Resonant atoms and molecules on the simple cubic lattice at filling 1

Each site of the infinite simple cubic lattice holds any number of atoms a and molecules b, with n = n_a + 2n_b. A site has 6 neighbours.
H = −Σ_⟨ij⟩ K_ij + Σ u_i, with K_ij = a_i†a_j + ½b_i†b_j + h.c. and u = 20n(n − 1) + 40n_b − 10(b†a² + h.c.).
Bound e, the lowest energy per site at mean density ⟨n⟩ = 1.

Bounds and percentage ranges are rounded outwards (lower ends down, upper ends up), and the tail's coefficients down. Gaps and other percentages come from the printed numbers.

Anderson's bound writes H as a sum of overlapping cluster Hamiltonians h, each at least its lowest level. A chemical potential handles the density: replacing u by v = u − 2.5n shifts e by −2.5. Each h conserves N = Σ n, so small N can be diagonalized (levels at or near the minimum are rounded down, to certified floors). For the tail of large N, h is bounded by a sum of one-site floors, since ±K_ij ≤ n_i + n_j, and b†a² + h.c. ≤ 4n_b + ¼n_a(n_a − 1) gives u ≥ −(35/2)n + (35/2)n².
A bond has h = −K₁₂ + (1/6)(v₁ + v₂). On |b, 0⟩, |a, a⟩, |a², 0⟩ (symmetrized) it is [12, 0, −(5/3)√2; 0, −5/6, −2; −(5/3)√2, −2, 35/6]. For N = 0…2 the lowest levels are 0, −1.417, −1.4184. For whole n the floor is (35/12)n² − (13/3)n ≥ 5n − 7 on each end, so h ≥ 5N − 14, which is at least 1 from N = 3 on. So e ≥ 2.5 + 3 × (−1.4184) ≥ −1.756.

For the star of bonds around a site, let h be 0.74u − 11.68n at the centre, plus the mean of 0.26u − 1.26n − 3K over its 6 neighbours. For N = 0…10 the lowest levels are 0, −11.809, −12.321, −12.747, −13.085, −13.33, −13.469, −13.4715, −12.652, −11.648, −10.488, and none is below −9.173 from there to N = 13. For whole n the floor is 12.95n² − 27.63n ≥ 2n − 16.68 on the centre and (91/120)n² − (881/600)n ≥ 2n − 3.9034 on each of 6 tips, so h ≥ 2N − 40.1004, which is at least −12.1004 from N = 14 on. The stars add up to H with u replaced by u − 12.94n, so e ≥ 12.94 − 13.4715 ≥ −0.532.

Trial states bound e from above. The best Gutzwiller product of one-site states that was found has n = 1. On-site energy 0 and hopping 0 give e ≤ 0.000. Products of clusters of 2 sites, holding 1/6 of the bonds, give −0.053. Those of 4 sites, holding 1/3 of the bonds, give −0.107. A pair gas starts from n = 1 everywhere, each site in its lowest state, with energy 0. Exciting a bond to the normalized first-order correction to its two sites costs Δ = 400/11, with matrix element τ = 1.969. Let ψ be the square root of a distribution that excites disjoint bonds with weight y² each, y = 0.053. As ψ ≥ 0 and no off-diagonal element of H is positive, other hops can be dropped, and a bond that is excited with probability w adds at most w(Δ − 2τ/y). The monomer–dimer recursion gives w ≥ 0.002725. With 3 bonds per site that adds at most −0.310, so e ≤ −0.310.

In the table, a cluster's bonds first have equal weights within a class, each with its share of its ends. Then each u, n and bond gets its own weight. The chemical potential is optimized for every entry. Sectors up to the listed N are certified one by one, on symmetric states, which hold the lowest level by Perron–Frobenius. Gaps from the reweighted bounds to −0.310 are relative to T = 0.607, the size of the retained hopping energy in the pair gas.
clusters | sites | N ≤ | states in the largest sector | e ≥ (equal) | e ≥ (reweighted) | gap | seconds
bonds | 2 | 18 | 195 | −1.755 | −1.755 | 238% | 0.1
pairs of adjacent bonds | 3 | 6 | 66 | −1.268 | −1.155 | 139% | 0.09
4-rings | 4 | 8 | 173 | −1.010 | −1.010 | 115% | 0.07
two 4-rings on one bond | 6, 6 | 11 | 14114 | −0.848 | −0.756 | 73% | 5
stars | 7 | 13 | 4264 | −0.629 | −0.532 | 37% | 1

Once averaged over the lattice's symmetries, a state has the same ⟨n⟩, ⟨u⟩ and ⟨K⟩ throughout each class, and reweighting exploits that. The optimum of the equally weighted stars has these uncertified averages:
part | averages | its best share of the class's u or K
α: 1 site of degree 6 | ⟨n⟩ = 1.00, ⟨u⟩ = 1.14 | 0.74
β: 6 sites of degree 1 | ⟨n⟩ = 1.00, ⟨u⟩ = 0.43 | 0.26
6 bonds α–β | ⟨K⟩ = 0.47 | 1.00
After reweighting, ⟨u⟩ = 0.83 on sites and ⟨K⟩ = 0.45 on bonds. Leaving the weights of n or of u unoptimized gives −0.582 or −0.629. With all weights free, also making equivalent sites agree on every P(n) up to n = 4 gives −0.531. At the reweighted optimum (−0.532) the 7-site cluster has N = 7. Thus −0.531 ≤ e ≤ −0.310, and the Gutzwiller bound is too high by 51% to 88% of T.

With the hopping scaled by s, using reweighted stars:
s | e ≥ | Gutzwiller e ≤
1/4 | −0.023 | 0.000
1/2 | −0.102 | 0.000
3/4 | −0.261 | 0.000
5/4 | −0.951 | −0.146
3/2 | −1.542 | −0.645
2 | −3.193 | −2.224
As e is concave in s, the true hopping energy at s = 1 is at least (−1.542 + 0.31)/0.5 = −2.464 and at most (−0.31 + 0.102)/0.5 = −0.416.